The fourth gap of the optical superlattice 2 cos 2x − 3 cos 4x + 2 cos 8x

An atom on the infinite line has H = −d²/dx² + V with V = 2 cos 2x − 3 cos 4x + 2 cos 8x, of period π, in recoil units. Bound the gap between bands 4 and 5.

Bounds are rounded outwards (lower ones down, upper ones up). Percentages, and bounds on the gap for this V, come from the printed numbers.

V is even, so by Floquet theory gap n lies between the levels aₙ and bₙ that grow out of cos nx and sin nx. Here they are a₄ and b₄, of period π. Subdividing the period proves V ≥ v = −4.25, against −7 from the amplitudes alone.

a₄ is the third level among 1, cos 2x, cos 4x, …, where
V × 1 = 2 cos 2x − 3 cos 4x + 2 cos 8x
V cos 2x = 1 − 1.5 cos 2x + cos 4x − 0.5 cos 6x + cos 10x
V cos 4x = −1.5 + cos 2x + cos 4x + cos 6x − 1.5 cos 8x + cos 12x
Twice the mean of f(H − E)g, for f and g up to cos 4x, is the matrix

  [−2E, 2, −3]
  [2, 2.5 − E, 1]
  [−3, 1, 17 − E]

At E = 17.31 its pivots in Gaussian elimination (exact in sign) are −34.6, −14.7 and −0.00353. As three are negative, min–max gives a₄ < 17.31. On the omitted waves H − E ≥ q² + v − E, where q ≥ 6 is the wave number. So the Schur complement is at least the matrix minus Σ uuᵀ/(q² + v − E), with u each wave's column of couplings. For the lower bound take E = 17.17:

omitted | u | denominator
cos 6x | (0, −0.5, 1) | 36 − 4.25 − 17.17 = 14.58
cos 8x | (2, 0, −1.5) | 64 − 4.25 − 17.17 = 42.58
cos 10x | (0, 1, 0) | 100 − 4.25 − 17.17 = 78.58
cos 12x | (0, 0, 1) | 144 − 4.25 − 17.17 = 122.58

The entries that change are
(1, 1): −34.34 − 4/42.58 ≈ −34.433941
(1, 3): −3 + 3/42.58 ≈ −2.929544
(2, 2): −14.67 − 0.25/14.58 − 1/78.58 ≈ −14.699873
(2, 3): 1 + 0.5/14.58 ≈ 1.034294
(3, 3): −0.17 − 1/14.58 − 2.25/42.58 − 1/122.58 ≈ −0.299587

The pivots become −34.4, −14.6 and 0.000854. As only two are negative, a₄ ≥ 17.17.

b₄ is the second level among sin 2x, sin 4x, sin 6x, …, where
V sin 2x = 1.5 sin 2x + sin 4x − 2.5 sin 6x + sin 10x
V sin 4x = sin 2x − sin 4x + sin 6x − 1.5 sin 8x + sin 12x
V sin 6x = −2.5 sin 2x + sin 4x + sin 8x − 1.5 sin 10x + sin 14x
Up to sin 6x the matrix is

  [5.5 − E, 1, −2.5]
  [1, 15 − E, 1]
  [−2.5, 1, 36 − E]

At E = 15.08 its pivots are −9.58, 0.0244 and −0.827. As two are negative, b₄ < 15.08. For the lower bound take E = 15.01:

omitted | u | denominator
sin 8x | (0, −1.5, 1) | 64 − 4.25 − 15.01 = 44.74
sin 10x | (1, 0, −1.5) | 100 − 4.25 − 15.01 = 80.74
sin 12x | (0, 1, 0) | 144 − 4.25 − 15.01 = 124.74
sin 14x | (0, 0, 1) | 196 − 4.25 − 15.01 = 176.74

The entries that change are
(1, 1): −9.51 − 1/80.74 ≈ −9.5224
(1, 3): −2.5 + 1.5/80.74 ≈ −2.4814
(2, 2): −0.01 − 2.25/44.74 − 1/124.74 ≈ −0.0683
(2, 3): 1 + 1.5/44.74 ≈ 1.0335
(3, 3): 20.99 − 1/44.74 − 2.25/80.74 − 1/176.74 ≈ 20.9341

The pivots become −9.52, 0.0367 and 5.31. As only one is negative, b₄ ≥ 15.01.

So 2.09 ≤ a₄ − b₄ ≤ 2.3. With other numbers of waves in each sector:

waves | b₄ | a₄ | uncertainty/gap | time
3 | [15.018, 15.080] | [17.17, 17.31] | 9.3% | 2 ms
4 | [15.0239, 15.0317] | [17.180, 17.258] | 4.0% | 2 ms
5 | [15.0240, 15.0312] | [17.1876, 17.1953] | 0.69% | 2 ms
6 | [15.024260, 15.024277] | [17.1877, 17.1949] | 0.33% | 2 ms
7 | [15.0242603, 15.0242681] | [17.187951, 17.187981] | 0.0017% | 2 ms
8 | [15.02426048, 15.02426064] | [17.1879520, 17.1879618] | 0.00046% | 2 ms

The gap therefore lies in [2.16369136, 2.16370132].

Perturbatively, a₄ − b₄ is about twice the amplitude for scattering from wave number −4 to 4. Keeping only forward steps:
−4 → −2 → 0 → 2 → 4: 1×1×1×1/(12×16×12) ≈ 0.000434
−4 → −2 → 0 → 4: 1×1×(−1.5)/(12×16) ≈ −0.00781
−4 → −2 → 2 → 4: 1×(−1.5)×1/(12×12) ≈ −0.0104
−4 → 0 → 2 → 4: (−1.5)×1×1/(16×12) ≈ −0.00781
−4 → 0 → 4: (−1.5)×(−1.5)/16 ≈ 0.141
−4 → 4: 1
Twice their sum is about 2.23, which is 1.03 times the true value.

Changing one amplitude:

amplitude of cos 8x | a₄ − b₄
−2 | [−1.72, −1.71]
0 | [0.225, 0.226]
1 | [1.19, 1.20]
2 | [2.16, 2.17]
4 | [4.10, 4.11]
6 | [6.03, 6.04]

The change of sign proves that gap 4 closes for some amplitude between −2 and 0.